Local-energy lower bounds in the S sector of charges −1, −1, +1 with masses 3, 1, ∞

Particles 1, 2 and 3 have charges −1, −1, +1 and masses 3, 1, ∞, and move in continuous space. With ħ = 1,
H = p₁²/6 + p₂²/2 − 1/r₁ − 1/r₂ + 1/r₁₂,
where r₁ and r₂ are measured from particle 3.
The S sector has L = 0 and even parity. Its continuum starts at E∞ = −1.5, the 1s energy of the pair (1, 3). Bound the bottom E₁ of its spectrum from below without knowing any higher level, with gaps relative to |E∞|.

Bounds are rounded outwards (lower ones down, upper ones up). Gaps come from the printed numbers, as does the final percentage, which is rounded up.

Barta's inequality. Take φ = exp(−S), which needn't be normalizable. Writing ψ = φf gives ⟨H⟩ = ∫ |φ|² Σᵢ|∇ᵢf|²/(2mᵢ) + ⟨Hφ/φ⟩, so E₁ is at least the infimum of the local energy Hφ/φ = V + Σᵢ(ΔᵢS − |∇ᵢS|²)/(2mᵢ). The poles of the potential V cancel if S's slope in each distance is exactly that pair's reduced mass times its attraction, here 3 × 1, 1 × 1 and −0.75 × 1. That gives S₀ = 3r₁ + r₂ − 0.75r₁₂ and, with θᵢ the angle at particle i,
Hφ/φ = −2.375 + 0.75 cos θ₁ + 0.75 cos θ₂.
This is least on a straight line, since a stationary triangle would need all three cosines' coefficients to share a strict sign. With particle 1, 2 or 3 in the middle it is −2.375, −2.375 or −0.875, so E₁ ≥ −2.375. Dropping the repulsion gives −2, which is better. From above, 126 Hylleraas terms reach only −1.4999375, so the bound is E₁ ≤ E∞ ≤ −1.5000000.

Cubic corrections. Take S = S₀ + P/(ℓ² + r₁² + r₂²) with ℓ = 1, where the cubic P leaves those slopes unchanged wherever two particles meet. Hφ/φ is concave in P, so the best P solves a convex problem. Its terms were dropped one at a time, always the one least missed on a sample of triangles. The table admits them in the reverse order, and gives the best bound so far:
term added | E₁ ≥ | gap/|E∞|
r₁₂² | −2.375 | 0.58
r₂(r₁² − r₁₂²) | −2.375 | 0.58
r₁³ | −2.253 | 0.50
r₂³ | −1.911 | 0.27
r₁(r₂² − r₁₂²) | −1.797 | 0.20
[r₁r₂(r₁ + r₂ − r₁₂) + r₁₂(r₁² + r₂²)/2] | −1.788 | 0.19
r₁₂³ | −1.638 | 0.092
r₁₂(r₁² − r₂²) | −1.61 | 0.073
r₁² | −1.5991 | 0.066
r₂² | −1.5832 | 0.055
With all the terms, ℓ = 0.2 gives −1.676, ℓ = 0.6 gives −1.612, ℓ = 3 gives −1.621 and ℓ = 7 gives −1.777.

Certificates. Clearing denominators turns Hφ/φ − E into a polynomial of degree 11, and its Bernstein coefficients are checked to be nonnegative on boxes of size and shape that cover all triangles, however large. With P's coefficients rounded, which can cost a little,
P = 0.32r₁₂² − 0.74r₁³ − 0.37r₂³ − 0.37r₂(r₁² − r₁₂²) proves E₁ ≥ −1.918;
P = 0.29r₁₂² − 0.53r₁³ − 0.37r₂³ − 0.096r₁(r₂² − r₁₂²) − 0.26r₂(r₁² − r₁₂²) proves E₁ ≥ −1.801;
P = 0.248r₁² + 0.201r₁₂² − 1.08r₁³ − 0.787r₂³ − 0.443r₁₂³ − 0.721r₁(r₂² − r₁₂²) − 0.712r₂(r₁² − r₁₂²) − 0.226r₁₂(r₁² − r₂²) + 0.778[r₁r₂(r₁ + r₂ − r₁₂) + r₁₂(r₁² + r₂²)/2] proves E₁ ≥ −1.601. On a few triangles, the local energy of S₀ compares as follows with that for the last P, whose three parts use the unrounded slopes:
r₁, r₂, r₁₂ | Hφ/φ for S₀ | S's three slopes | V | terms linear in S | quadratic term | Hφ/φ
0.3, 0.6, 0.3 | −2.375 | 2.92, 0.623, −0.417 | −1.6667 | 2.6262 | −1.8788 | −0.9193
0.3, 0.6, 0.6 | −1.531 | 2.93, 0.761, −0.315 | −3.3333 | 3.6856 | −1.5002 | −1.1479
0.3, 1.5, 1.2 | −2.375 | 2.94, 0.308, 0.0582 | −3.1667 | 3.4889 | −1.4507 | −1.1285
0.3, 1.5, 1.8 | −0.875 | 3.06, 0.582, −0.124 | −3.4444 | 3.5680 | −1.5372 | −1.4136
0.6, 0.3, 0.3 | −2.375 | 2.51, 0.936, −0.500 | −1.667 | 2.117 | −1.707 | −1.257
1.2, 1.5, 0.3 | −2.375 | 2.57, 0.497, −0.456 | 1.8333 | −0.6507 | −1.5266 | −0.3440
1.5, 0.6, 1.2 | −1.916 | 1.88, 1.12, −0.175 | −1.500 | 1.948 | −1.199 | −0.751
1.8, 2.4, 3 | −1.325 | 2.26, 0.636, 0.0494 | −0.639 | 0.441 | −1.102 | −1.300

What holds the cubic bound down at ℓ = 1. The dual optimum (uncertified) is a distribution over the triangles where Hφ/φ is least. Each row merges nearby triangles and shows the heaviest:
weight | r₁, r₂, r₁₂
50% | 0.64, 1.60, 1.97
15% | ≈ 0, 1.32, 1.32 (flat)
13% | infinitely large, as 1.00 : 0.82 : 0.18 (flat)
10% | infinitely large, as 1.00 : 1.00 : ≈ 0 (flat)
6% | infinitely large, as 0.05 : 0.95 : 1.00 (flat)
4% | 0.723, 0.042, 0.681 (flat)
2% | all others

Higher degrees. Take S = S₀ + P/(ℓ² + r₁² + r₂²)ⁿ, with P of degree 2n + 1 and ℓ from a coarse scan:
n | coefficients | ℓ | E₁ ≥ | gap/|E∞| | seconds
1 | 10 | 1 | −1.5832 | 0.055 | 0.5
2 | 40 | 2 | −1.500228 | 1.5e-4 | 9
3 | 98 | 3 | −1.5000151 | 1.0e-5 | 40
At n = 3 the search stopped at its tolerance, 1e-5 of the energy.
So −1.5000151 ≤ E₁ ≤ −1.5000000. That doesn't decide whether particle 2 binds, but any binding is under 0.0011% of |E∞|.